A band-filling lower bound for the infinite-U Hubbard model on the square lattice at n = 4/5

Spin-½ electrons move on an infinite two-dimensional lattice, and the operators c are projected so that no site is doubly occupied. The bond vectors, in the lattice basis, are (1,0), (0,1). Each site has four bonds.

  H = −Σ_bonds t T_ij,

with T_ij = Σ_σ (c†_iσ c_jσ + h.c.) and n_i = n_i↑ + n_i↓. Here t = 1. There are n = 4/5 electrons per site, and e is the ground-state energy per site. How well does Pauli's principle for the projected operators bound e?

Bounds are rounded outwards (lower ones down, upper ones up), and a tiny safety margin can shift even round values. Gaps and percentages come from the printed numbers.

All sites are equivalent, so a ground state averaged over lattice symmetries and spin rotations has ⟨n_iσ⟩ = 2/5. The projected operators obey {c_iσ, c†_jσ} = δ_ij (1 − n_i,−σ), so a level ε of the hopping matrix holds at most 3/5 of an electron of each spin. For any μ,
  e ≥ 0.8μ + 2 avg f(ε), with f = min(0, τ) and τ = (3/5)(ε − μ),
where avg is the mean over the levels.

The band is ε = −2 cos k₁ − 2 cos k₂. Let w sum the products of t over the walks of j steps from the origin to each site. By j:
    1: 1 on (−1,0), (0,−1), (0,1), (1,0). Σw² = 4.
    2: 4 on (0,0); 2 on (−1,−1), (−1,1), (1,−1), (1,1); 1 on (−2,0), (0,−2), (0,2), (2,0). Σw² = 36.
    3: 9 on (−1,0), (0,−1), (0,1), (1,0); 3 on (−2,−1), (−2,1), (−1,−2), (−1,2), (1,−2), (1,2), (2,−1), (2,1); 1 on (−3,0), (0,−3), (0,3), (3,0). Σw² = 400.
    4: 36 on (0,0); 24 on 4 sites; 16 on 4 sites; 6 on 4 sites; 4 on 8 sites; 1 on 4 sites. Σw² = 4900.
    5: 100 on 4 sites; 50 on 8 sites; 25 on 4 sites; 10 on 8 sites; 5 on 8 sites; 1 on 4 sites. Σw² = 63504.
    6: 400 on (0,0); 300 on 4 sites; 225 on 4 sites; 120 on 4 sites; 90 on 8 sites; 36 on 4 sites; 20 on 4 sites; 15 on 8 sites; 6 on 8 sites; 1 on 4 sites. Σw² = 853776.
The moment M_j = avg ε^j is (−1)^j w at the start, and M_2j = Σw². So M_2 = 4, M_4 = 36, M_6 = 400 and M_8 = 4900, and odd ones vanish.

A site's |t| add up to 4, so x = ε/4 lies in [−1, 1], and any polynomial p(x) ≤ f there gives a bound. It suffices that p ≤ 0 and p ≤ τ, which exact root isolation confirms. The mean of x^j is M_j/4^j, shown rounded where it is long.
  μ = 0.7: τ = 0.6ε − 0.42, p = −1.132x² + 1.596x − 0.563, and 0.56 + 2(−0.563 − 1.132 × 0.25) gives e ≥ −1.1320.
  μ = 1.4: τ = 0.6ε − 0.84, p = −0.284x⁴ − 0.796x³ − 0.7x² + 2.192x − 0.861, and 1.12 + 2(−0.861 − 0.7 × 0.25 − 0.284 × 0.14063) gives e ≥ −1.0319.
  μ = 1.2: τ = 0.6ε − 0.72, p = 0.704x⁶ + 0.962x⁵ − 0.706x⁴ − 1.681x³ − 0.832x² + 2.279x − 0.727, and 0.96 + 2(−0.727 − 0.832 × 0.25 − 0.706 × 0.14063 + 0.704 × 25/256) gives e ≥ −0.9711.
For the last, with each entry rounded from its exact value:
ε | τ | f | p
−4 | −3.120 | −3.120 | −3.121
−3 | −2.520 | −2.520 | −2.521
−2 | −1.920 | −1.920 | −1.928
−1 | −1.320 | −1.320 | −1.326
0 | −0.720 | −0.720 | −0.727
1 | −0.120 | −0.120 | −0.237
2 | 0.480 | 0 | −0.009
3 | 1.080 | 0 | −0.065
4 | 1.680 | 0 | −0.001

Upper bounds come from trial states. Uncorrelated sites, filled at random, have energy 0. A Fermi sea with one fixed spin direction on each site (a net spin of 0.40 per site) gives e ≤ −0.5739. Separate strips holding 7/8 of the bonds, in matrix-product states of bond dimension 50, give e ≤ −0.5364. A gap is the distance from a lower bound to −0.5739, relative to the energy 0.5739 gained over the uncorrelated sites.

Higher degrees use longer walks:
highest degree allowed | μ | lower bound | gap | seconds
2 | 0.7 | −1.1320 | 97% | 0.1
4 | 1.4 | −1.0319 | 80% | 0.2
6 | 1.2 | −0.9711 | 69% | 0.1
8 | 0.99 | −0.9376 | 63% | 0.1
12 | 0.87 | −0.9192 | 60% | 0.2
16 | 0.83 | −0.9127 | 59% | 0.2
24 | 0.85 | −0.9064 | 58% | 0.4

Without the projection, the degree-24 bound on the free band is −1.5951, a gap of 178%. The table's last row closes 67% of that.

Anderson's bound instead spreads one cell of H − μN over equivalent terms of an operator h on the sites 00 01 02 10 11 12, numbered from 1, and takes its lowest level over all particle numbers. Sites are named by position, so 10 is the site at (1,0). The best weights, at μ = 2.24, round to
  h = −1.19(T_12 + T_23 + T_45 + T_56)/4 − 0.36(T_14 + T_36)/2 − 0.45 T_25 − 0.85(n_1 + n_3 + n_4 + n_6)/4 − 1.39(n_2 + n_5)/2.
With 0, 1, 2, … electrons the lowest levels are about 0.00, −1.33, −2.06, −2.38, −2.535, −2.535, −2.24. The proved minimum gives e ≥ −2.5352 + 2.24 × 0.8 = −0.7432.
Below, n varies, and new upper bounds are from mean-field states.
n | no projection | degree 24 | cluster | upper bound
1/8 | −0.4547 | −0.4517 | −0.5001 | −0.4080
1/4 | −0.8205 | −0.7964 | −0.8906 | −0.6563
1/2 | −1.3207 | −1.1330 | −1.1637 | −0.8105
3/4 | −1.5699 | −0.9970 | −0.8518 | −0.6563
4/5 | −1.5951 | −0.9064 | −0.7432 | −0.5739
7/8 | −1.6222 | −0.6941 | −0.5001 | −0.4080
The cluster beats the degree-24 bound at n = 3/4, 4/5 and 7/8.

Result: −0.7432 ≤ e ≤ −0.5739, a gap of 29%. The lower bound comes from the cluster, as worked above.